Bounds on the charge dispersion of a superconducting island with Josephson energy −25 cos φ + 5 cos 6φ

A superconducting island has H = 4(n − g)² + V in units of its charging energy e²/2C, with V = −25 cos φ + 5 cos 6φ. The phase φ has period 2π, and n = −i d/dφ counts Cooper pairs, with no cut-off. The offset charge is g. Bound the charge dispersion, Δ, which is the ground energy at g = ½ minus that at g = 0.

Bounds, including derived ones, are rounded outwards (lower ones down, upper ones up). The relative width of Δ's interval comes from the printed numbers.

Gauging g away makes ψ periodic at g = 0 and antiperiodic at g = ½. Let E₀ be the lowest periodic level, and E₊ and E₋ the lowest even and odd antiperiodic ones, so that Δ = min(E₊, E₋) − E₀. In z = cos φ, V = 160z⁶ − 240z⁴ + 90z² − 25z − 5. Each of these states has the sign of a known function G, so μₜ = ∫zᵗ Gψ dφ are moments of a positive measure (Handy and Bessis). Write (H − E)Gh = GR, with primes for d/dz. Then ∫GRψ = 0 for h = zᵗ is their recursion, and their Hankel minors are nonnegative.
For E₀, with G = 1 and μ₀ = 1:
  R = (4z² − 4)h″ + 4zh′ + (160z⁶ − 240z⁴ + 90z² − 25z − 5 − E)h
  160μₜ₊₆ − 240μₜ₊₄ + 90μₜ₊₂ − 25μₜ₊₁ + [(4t² − 5) − E]μₜ − 4t(t − 1)μₜ₋₂ = 0
  μ₆ = (5 + E + 25μ₁ − 90μ₂ + 240μ₄)/160
  μ₇ = (μ₁ + Eμ₁ + 25μ₂ − 90μ₃ + 240μ₅)/160
  μ₈ = (31 + 3E + 75μ₁ − 292μ₂ + 2Eμ₂ + 50μ₃ + 540μ₄)/320
  μ₄μ₆ − μ₅² = (5μ₄ + Eμ₄ + 25μ₁μ₄ − 90μ₂μ₄ + 240μ₄² − 160μ₅²)/160 ≥ 0
For E₊, with G = cos(φ/2) and μ₀ = 1:
  R = (4z² − 4)h″ + (8z − 4)h′ + (160z⁶ − 240z⁴ + 90z² − 25z − 4 − E)h
  160μₜ₊₆ − 240μₜ₊₄ + 90μₜ₊₂ − 25μₜ₊₁ + [4(t² + t − 1) − E]μₜ − 4tμₜ₋₁ − 4t(t − 1)μₜ₋₂ = 0
  μ₆ = (4 + E + 25μ₁ − 90μ₂ + 240μ₄)/160
  μ₇ = (4 − 4μ₁ + Eμ₁ + 25μ₂ − 90μ₃ + 240μ₅)/160
  μ₈ = (28 + 3E + 91μ₁ − 310μ₂ + 2Eμ₂ + 50μ₃ + 540μ₄)/320
  μ₄μ₆ − μ₅² = (4μ₄ + Eμ₄ + 25μ₁μ₄ − 90μ₂μ₄ + 240μ₄² − 160μ₅²)/160 ≥ 0
For E₋, with G = sin(φ/2) and μ₀ = 1:
  R = (4z² − 4)h″ + (8z + 4)h′ + (160z⁶ − 240z⁴ + 90z² − 25z − 4 − E)h
  160μₜ₊₆ − 240μₜ₊₄ + 90μₜ₊₂ − 25μₜ₊₁ + [4(t² + t − 1) − E]μₜ + 4tμₜ₋₁ − 4t(t − 1)μₜ₋₂ = 0
  μ₆ = (4 + E + 25μ₁ − 90μ₂ + 240μ₄)/160
  μ₇ = (−4 − 4μ₁ + Eμ₁ + 25μ₂ − 90μ₃ + 240μ₅)/160
  μ₈ = (28 + 3E + 59μ₁ − 310μ₂ + 2Eμ₂ + 50μ₃ + 540μ₄)/320
  μ₄μ₆ − μ₅² = (4μ₄ + Eμ₄ + 25μ₁μ₄ − 90μ₂μ₄ + 240μ₄² − 160μ₅²)/160 ≥ 0

An h with R > 0 contradicts this, and so excludes E. For G = 1 and E = −16,
  h = z⁶ − 1.3z⁴ − 0.5z³ − 0.1z² − 0.5z − 0.03
  h′ = 6z⁵ − 5.2z³ − 1.5z² − 0.2z − 0.5
  h″ = 30z⁴ − 15.6z² − 3z − 0.2
  R = 160z¹² − 448z¹⁰ − 80z⁹ + 386z⁸ + 15z⁷ + 57.2z⁶ + 107.5z⁵ − 206.8z⁴ − 66z³ + 69.5z² + 5.25z + 0.47
R is positive for −1 < z < 1. Here h changes sign at z ≈ −0.0605. Kept only where h < 0, so that hR < 0, the test function is a trial state of energy below E, so E₀ < −16.
For G = cos(φ/2) and E = −19.3,
  h = −z⁶ + 2z⁴ − z³ + 0.5z² + 0.4
  h′ = −6z⁵ + 8z³ − 3z² + z
  h″ = −30z⁴ + 24z² − 6z + 1
  R = −160z¹² + 560z¹⁰ − 160z⁹ − 490z⁸ + 265z⁷ − 59.3z⁶ − 116z⁵ + 284.6z⁴ − 107.8z³ − 28.35z² + 10z + 2.12
R is positive for −1 < z < 1, with minimum 0.045 at z ≈ 0.946. As h > 0 too, the local energy E + R/h exceeds E, and E₊ > −19.3 (Barta).
The table has the best bounds found as more moments are used, each with an exactly checked h. Diagonalization guides the search for E.

moments up to | E₀ | E₊ | E₋ | Δ | seconds
z⁶ | [−27.1, 30.3] | [−26.1, 31.3] | [−26.2, 31.3] | ≤ 58.4 | 0.1
z⁸ | [−23.3, −12.1] | [−23.1, −13.0] | [−12.9, 1.8] | ≤ 10.3 | 0.1
z¹⁰ | [−22.9, −13.5] | [−22.3, −14.1] | [−8.4, −0.3] | ≤ 8.8 | 0.2
z¹² | [−19.4, −16.6] | [−19.0, −17.5] | [−7.5, −1.8] | ≤ 1.9 | 0.2
z¹⁶ | [−18.33, −18.18] | [−18.31, −18.20] | [−5.513, −5.428] | ≤ 0.13 | 0.3
z²⁰ | [−18.25708, −18.25611] | [−18.25685, −18.25611] | [−5.4689, −5.4641] | ≤ 0.00097 | 0.5
z²⁴ | [−18.256645, −18.256550] | [−18.256506, −18.256461] | [−5.46640, −5.46623] | [0.000044, 0.000184] | 0.7
z²⁸ | [−18.2565979, −18.2565967] | [−18.25648285, −18.25648208] | [−5.46632049, −5.46631996] | [0.00011385, 0.00011582] | 1
z³² | [−18.256597299, −18.256597295] | [−18.256482477, −18.256482474] | [−5.466320223, −5.466320207] | [0.000114818, 0.000114825] | 2

The last interval for Δ has a width of 6.1×10⁻⁵ times its midpoint. At g = ½ the ground state is even about φ = 0 in this gauge, and the first excitation energy lies in [12.790162251, 12.790162270].

The same method gives Δ as the capacitance is scaled, with V and the unit of energy kept. The factors 2 and 3 were not tried, as diagonalization gives too small a Δ there.

factor | Δ
0.5 | [0.00829855, 0.00829888]
1 | [0.000114818, 0.000114825]